The four lowest ¹D levels of Ar¹⁴⁺, by Lehmann's method

Ar¹⁴⁺ has four electrons around a clamped point nucleus of charge Z = 18. In the continuum, H = Σᵢ(pᵢ²/2 − 18/rᵢ) + Σᵢ<ⱼ 1/rᵢⱼ hartree. The sector ¹D has spin 0, L = 2 and even parity, with multiplets at E₁ ≤ E₂ ≤ …. Enclose E₁, E₂, E₃ and E₄.

Bounds and ranges are rounded outwards (lower ends down, upper ends up), with c and η rounded up. Gaps and the last table's ranges come from the printed numbers.

For a large nuclear charge Z, first-order perturbation theory gives:
order as Z → ∞ | configuration | energy | at Z = 18
1 | 1s²2p² | −(5/4)Z² + 1.7472Z | −373.55
2 | 96.8% 1s²2s3d and 3.2% 1s²2p3p | −(85/72)Z² + 1.3536Z | −358.14
3 | 96.8% 1s²2p3p and 3.2% 1s²2s3d | −(85/72)Z² + 1.4139Z | −357.05
4 | 99.5% 1s²2s4d, 0.5% 1s²2p4p and traces of others | −(37/32)Z² + 1.2084Z | −352.87
5 | 98.2% 1s²2p4p, 1.3% 1s²2p4f and 0.5% 1s²2s4d | −(37/32)Z² + 1.2742Z | −351.69

Lehmann's method needs a proved count of the ¹D levels below some ρ. Bazley's inequality 1/r₁₂ ≥ P(P r₁₂ P)⁻¹P gives solvable Hamiltonians below H, where P projects on pairs from a set of hydrogenic and compact Slater-type orbitals. All omitted orbitals of each l are lowered to the first of them (marked ≥) and feel no repulsion, so the lowest state that uses one is infinitely degenerate, and caps every bound.
orbitals | states | cap (core + omitted orbitals) | E₁ ≥ | E₂ ≥ | E₃ ≥ | E₄ ≥ | E₅ ≥
no repulsion | – | – | −405 | −382.5 | −382.5 | −374.625 | −374.625
1s–2s, 2p–4p, 3d–4d, 4f | 823 | ²S + ≥5d at −356.611 | −379.493 | −363.020 | −362.109 | −357.468 | −356.611
1s–2s, 2p–4p, 3d–4d, 4f + 5 compact | 4448 | ²S + ≥5d at −353.713 | −376.183 | −360.105 | −359.157 | −354.567 | −353.713
1s–2s, 2p–4p, 3d–4d, 4f + 9 compact | 14120 | ²S + ≥5d at −353.442 | −375.669 | −359.803 | −358.762 | −354.286 | −353.442
1s–2s, 2p–4p, 3d–5d, 4f + 9 compact | 19393 | ²P° + ≥5p at −352.247 | −375.657 | −359.767 | −358.758 | −354.215 | −353.197
1s–2s, 2p–5p, 3d–5d, 4f–5f + 9 compact | 32126 | ²S + ≥6d at −351.461 | −375.628 | −359.754 | −358.696 | −354.210 | −353.084
1s–2s, 2p–5p, 3d–5d, 4f–5f + 14 compact | 72691 | ²S + ≥6d at −351.275 | −375.376 | −359.531 | −358.492 | −354.005 | −352.919

From above, 550 Gaussians exp(−Σ aᵢⱼ rᵢ·rⱼ) times (uₓ + iu_y)(vₓ + iv_y), with u and v linear in the rᵢ, projected on ¹D, give E₁ ≤ −374.8644, E₂ ≤ −359.0299, E₃ ≤ −358.037 and E₄ ≤ −353.552. E₁ and E₂ are at least 15 apart; E₂ and E₃ are at least 0.53 apart; E₃ and E₄ are at least 4.0 apart; E₄ and E₅ are at least 0.63 apart. So exactly four levels lie below ρ = −352.919.

If (H − x)(H − ρ)/(H + c) is negative on a j-dimensional trial space, with H + c > 0, at least j levels lie between x and ρ. For normalized Ritz vectors ψᵢ with values Uᵢ, the inverse is needed only on Rᵢ = (H − Uᵢ)ψᵢ, and only from above (Goerisch). Split H into kinetic and potential energy, T + V. In this sector H ≥ −375.376, so a dilation gives 0.8T + V ≥ −375.376/0.8. Hence H + c ≥ 0.2(T + 40) for c = 478 ≥ 0.2 × 40 + 375.376/0.8. Heat kernels then give a matrix η ≥ ⟨Rᵢ,(T + 40)⁻¹Rⱼ⟩. As (ρ + c)/0.2 ≤ 626, level i loses about 626ηᵢᵢ/(ρ − Uᵢ) while that is well below the spacings. Otherwise a higher vector's loss can drag down the levels beneath it. The proved bounds solve the whole 4×4 problem, in ball arithmetic.
30 Gaussians (5.6 s): U = −373.968, −358.214, −356.953, −352.798. The last isn't below ρ, so this count gives no lower bound.
90 Gaussians (28 s):
  U₁ = −374.787, ‖R₁‖² = 9040, η₁₁ = 0.0676, proved E₁ ≥ −406.0
  U₂ = −358.948, ‖R₂‖² = 8270, η₂₂ = 0.0641, proved E₂ ≥ −376.8
  U₃ = −357.927, ‖R₃‖² = 9310, η₃₃ = 0.0847, proved E₃ ≥ −367.63
  U₄ = −353.449, ‖R₄‖² = 9210, η₄₄ = 0.0769, proved E₄ ≥ −365.1
250 Gaussians (220 s):
  U₁ = −374.859, ‖R₁‖² = 3040, η₁₁ = 0.00532, proved E₁ ≥ −375.012
  U₂ = −359.024, ‖R₂‖² = 3180, η₂₂ = 0.00581, proved E₂ ≥ −361.39
  U₃ = −358.029, ‖R₃‖² = 3220, η₃₃ = 0.00768, proved E₃ ≥ −359.46
  U₄ = −353.543, ‖R₄‖² = 3540, η₄₄ = 0.00819, proved E₄ ≥ −358.97
550 Gaussians (1100 s):
  U₁ = −374.8644, ‖R₁‖² = 1150, loss ≈ 626 × 6.49×10⁻⁴/21.9 = 0.019, proved E₁ ≥ −374.8830
  U₂ = −359.0299, ‖R₂‖² = 1310, loss ≈ 626 × 7.42×10⁻⁴/6.11 = 0.076, proved E₂ ≥ −359.1072
  U₃ = −358.037, ‖R₃‖² = 1250, loss ≈ 626 × 9.19×10⁻⁴/5.12 = 0.11, proved E₃ ≥ −358.150
  U₄ = −353.552, ‖R₄‖² = 1280, loss ≈ 626 × 9.42×10⁻⁴/0.633 = 0.93, proved E₄ ≥ −354.475

Lower bounds with 550 Gaussians, and gaps relative to binding energies of about 28.4, 12.5, 11.5 and 7.05:
method | E₁ | E₂ | E₃ | E₄
comparison Hamiltonian | −375.376 (1.8%) | −359.531 (4.0%) | −358.492 (4.0%) | −354.005 (6.4%)
Lehmann without the weight 1/(H + c) | −2371 (7000%) | −603 (2000%) | −573 (1900%) | −427.5 (1000%)
one vector, ρ = the next comparison level | −374.8893 (0.088%) | −359.847 (6.5%) | −358.179 (1.2%) | −354.476 (13%)
one vector, ρ = the bound just proved for the level above | −374.8893 (0.088%) | −359.556 (4.2%) | −358.197 (1.4%) | −354.476 (13%)
all four vectors together | −374.8830 (0.065%) | −359.1072 (0.62%) | −358.150 (0.98%) | −354.475 (13%)
For E₁, moving ρ from −359.531 to −352.919 by including the higher vectors narrows the gap by a factor of 1.3.

The ¹D continuum starts at the lowest ²S level of Ar¹⁵⁺, which a separate calculation puts in [−346.500, −346.498]. The best enclosures follow, with each binding energy also written as 112.5/ν². The last two columns are the trial states', and uncertified.
i | Eᵢ | Eᵢ − E₁ | binding | ν | ⟨Σrᵢ⟩ | repulsion
1 | [−374.8830, −374.8644] | 0 | [28.364, 28.385] | [1.99081, 1.99156] | 0.802 | 28.80
2 | [−359.1072, −359.0299] | [15.757, 15.854] | [12.529, 12.610] | [2.9868, 2.9966] | 1.23 | 22.57
3 | [−358.150, −358.037] | [16.71, 16.85] | [11.53, 11.66] | [3.106, 3.124] | 1.30 | 23.47
4 | [−354.005, −353.552] | [20.85, 21.34] | [7.05, 7.51] | [3.87, 4.00] | 1.92 | 20.39